The best order of 8 unequal line charges on a ring

8 classical particles move on a circle of radius 1: 1 of kind A (charge q = 1), 1 of kind B (charge q = 2), 3 of kind C (charge q = 3), 2 of kind D (charge q = 4) and 1 of kind E (charge q = 6). A pair at chord distance r adds −qq′ ln r. Find the order in the ground state, and enclose its energy E₀.

Bounds, including the cost of other orders, are rounded outwards (lower ones down, upper ones up), and the closest rival's energy down and its slack up. Percentages come from the printed bounds.

Clusters first. Each pair is best off diametrically opposite, which gives AB 1 × (−1.3863), AC 3 × (−2.0794), AD 2 × (−2.7726), AE 1 × (−4.1589), BC 3 × (−4.1589), BD 2 × (−5.5452), BE 1 × (−8.3178), CC 3 × (−6.2383), CD 6 × (−8.3178), CE 3 × (−12.4766), DD 1 × (−11.0904), DE 2 × (−16.6355). So E₀ ≥ −199.63. The sum of a triple's three such pair energies has the minimum (certified as below) ABC −6.301 (×3), ABD −8.163 (×2), ABE −11.994 (×1), ACC −8.697 (×3), ACD −11.170 (×6), ACE −16.254 (×3), ADD −14.266 (×1), ADE −20.618 (×2), BCC −11.631 (×3), BCD −14.535 (×6), BCE −20.587 (×3), BDD −17.995 (×1), BDE −25.202 (×2), CCC −14.831 (×1), CCD −18.201 (×6), CCE −25.265 (×3), CDD −22.065 (×3), CDE −30.180 (×6), DDE −35.436 (×1). Each pair lies in 6 triples, and dividing the total by 6 gives E₀ ≥ −163.24. The 70 clusters of 4, divided by 15, give −139.89. The 56 clusters of 5, divided by 20, give −123.29.

In a fixed cyclic order a pair's angle θ stays between 0 and 2π, and with r = 2 sin(θ/2) its energy has a second derivative of at least (1/4)qq′. Under shifts δ with Σqδ = 0, the pairs' Taylor terms ½ × (1/4)qq′(δ − δ′)² add up to (13/4)Σqδ², as Σq = 26. So trial angles with net torques G (per radian) bound their whole order by E ≥ E_trial − Σ (1/13)G²/q. Take ACCDCDBE at 0, 30.4, 73.1, 121.5, 170.2, 218.9, 261.8, 314.9 degrees. For each later particle, a row gives the distance, the pair energy and the torque on that particle, each calculated from the angles.
A₁ | 0.5244, 1.9366254, 5.5209 | 1.191, −0.5245011, 2.0234 | 1.745, −2.2269999, 1.1201 | 1.9927, −2.0684573, 0.1286 | 1.8859, −2.5375461, −0.7063 | 1.5117, −0.8264789, −0.8662 | 0.767, 1.5917748, −7.2248
C₂ | 0.7281, 2.8555022, 11.5122 | 1.4277, −4.2729761, 5.8859 | 1.8782, −5.6727698, 1.6468 | 1.9945, −8.2847229, −0.4459 | 1.8022, −3.5338958, −1.4438 | 1.2244, −3.6446248, −11.6237
C₃ | 0.8198, 2.3836641, 13.3506 | 1.4991, −3.6435884, 3.9743 | 1.9116, −7.7751994, 1.8458 | 1.9942, −4.1415741, −0.2282 | 1.7161, −9.7212896, −5.3864
D₄ | 0.8246, 2.3140043, 13.2577 | 1.5025, −6.5143872, 7.0282 | 1.8812, −5.0551497, 1.444 | 1.9863, −16.4710657, −1.4097
C₅ | 0.8246, 2.3140043, 13.2577 | 1.4338, −2.1620584, 2.9174 | 1.9059, −11.608733, 2.8636
D₆ | 0.7314, 2.5025957, 10.1806 | 1.4863, −9.5107883, 10.8048
B₇ | 0.894, 1.345168, 12.0079
particle | G | slack
A₁ | 0.0043 | 1.4×10⁻⁶
C₂ | −0.0106 | 2.9×10⁻⁶
C₃ | −0.0205 | 1.1×10⁻⁵
D₄ | 0.0364 | 2.5×10⁻⁵
C₅ | −0.0313 | 2.5×10⁻⁵
D₆ | −0.0059 | 6.7×10⁻⁷
B₇ | −0.0041 | 6.5×10⁻⁷
E₈ | 0.0317 | 1.3×10⁻⁵
The rows' pair energies sum to −4.6555831 − 22.5534872 − 22.8979874 − 25.7265983 − 11.4567871 − 7.0081926 + 1.345168. The minimum for ACCDCDBE is therefore in [−92.953548, −92.953467].

trial for ACCDCDBE | lower | upper | gap/(Σ_pairs qq′)
equal spacing | −95.1 | −91.0 | 1.4%
equilibrium rounded to 5° | −93.25 | −92.84 | 0.14%
equilibrium rounded to 1° | −92.964 | −92.948 | 0.0056%
equilibrium rounded to 0.1° | −92.953548 | −92.953467 | 2.8×10⁻⁵%
Here Σ_pairs qq′ = 288. Measured from the final upper bound, the cluster bounds leave 37%, 24%, 16% and 11%.

The closest rival, ACDCCDBE, taken at 0, 30.56, 79.12, 127.56, 170.33, 218.81, 261.68, 314.81, has the torques 0.0005, −0.0007, 0.0012, −0.0034, 0.0026, 0.002, −0.0003, −0.0018, so it can't go below its energy less its slack, −92.953115 − 0.000001 = −92.953116. Certifying all 210 orders (up to rotation and reflection) at their equilibria, in interval arithmetic, took 0.3 s. The table has the lowest 14 and the highest two.
rank | order | spacings, each to the nearest degree | E, at least
1 | ACCDCDBE | 30, 43, 48, 49, 49, 43, 53, 45 | −92.9534948
2 | ACDCCDBE | 31, 49, 48, 43, 48, 43, 53, 45 | −92.953115
3 | ACDCDCBE | 31, 49, 49, 49, 48, 37, 53, 45 | −92.95230
4 | ADCCDCBE | 36, 49, 43, 48, 48, 37, 53, 46 | −92.94956
5 | ADCDCCBE | 36, 49, 49, 48, 43, 37, 53, 46 | −92.94752
6 | ADCCCDBE | 36, 49, 43, 43, 48, 43, 53, 46 | −92.94743
7 | ACCDDCBE | 30, 43, 49, 55, 49, 37, 53, 45 | −92.9397
8 | ACDDCCBE | 31, 49, 55, 49, 43, 37, 53, 45 | −92.9373
9 | ACCCDDBE | 30, 42, 43, 49, 55, 43, 53, 45 | −92.9364
10 | ACDBDCCE | 31, 48, 42, 42, 48, 43, 60, 45 | −92.9337
11 | ADBDCCCE | 36, 42, 42, 48, 43, 43, 60, 46 | −92.9308
12 | ADDCCCBE | 36, 55, 49, 43, 42, 37, 53, 46 | −92.9283
13 | ADBECCCD | 35, 43, 53, 60, 43, 43, 48, 35 | −92.9273
14 | ADCBECCD | 35, 48, 37, 53, 60, 43, 48, 35 | −92.9271
209 | ABCCDEDC | 23, 35, 42, 49, 67, 67, 49, 29 | −92.693
210 | ABCDEDCC | 23, 36, 49, 67, 67, 49, 42, 28 | −92.692
The first equilibrium's energy is at most −92.9534947. So −92.9534948 ≤ E₀ ≤ −92.9534947, and the ground state is ACCDCDBE. Any inequivalent order costs at least 0.00037 more, about 0.00013% of Σ_pairs qq′.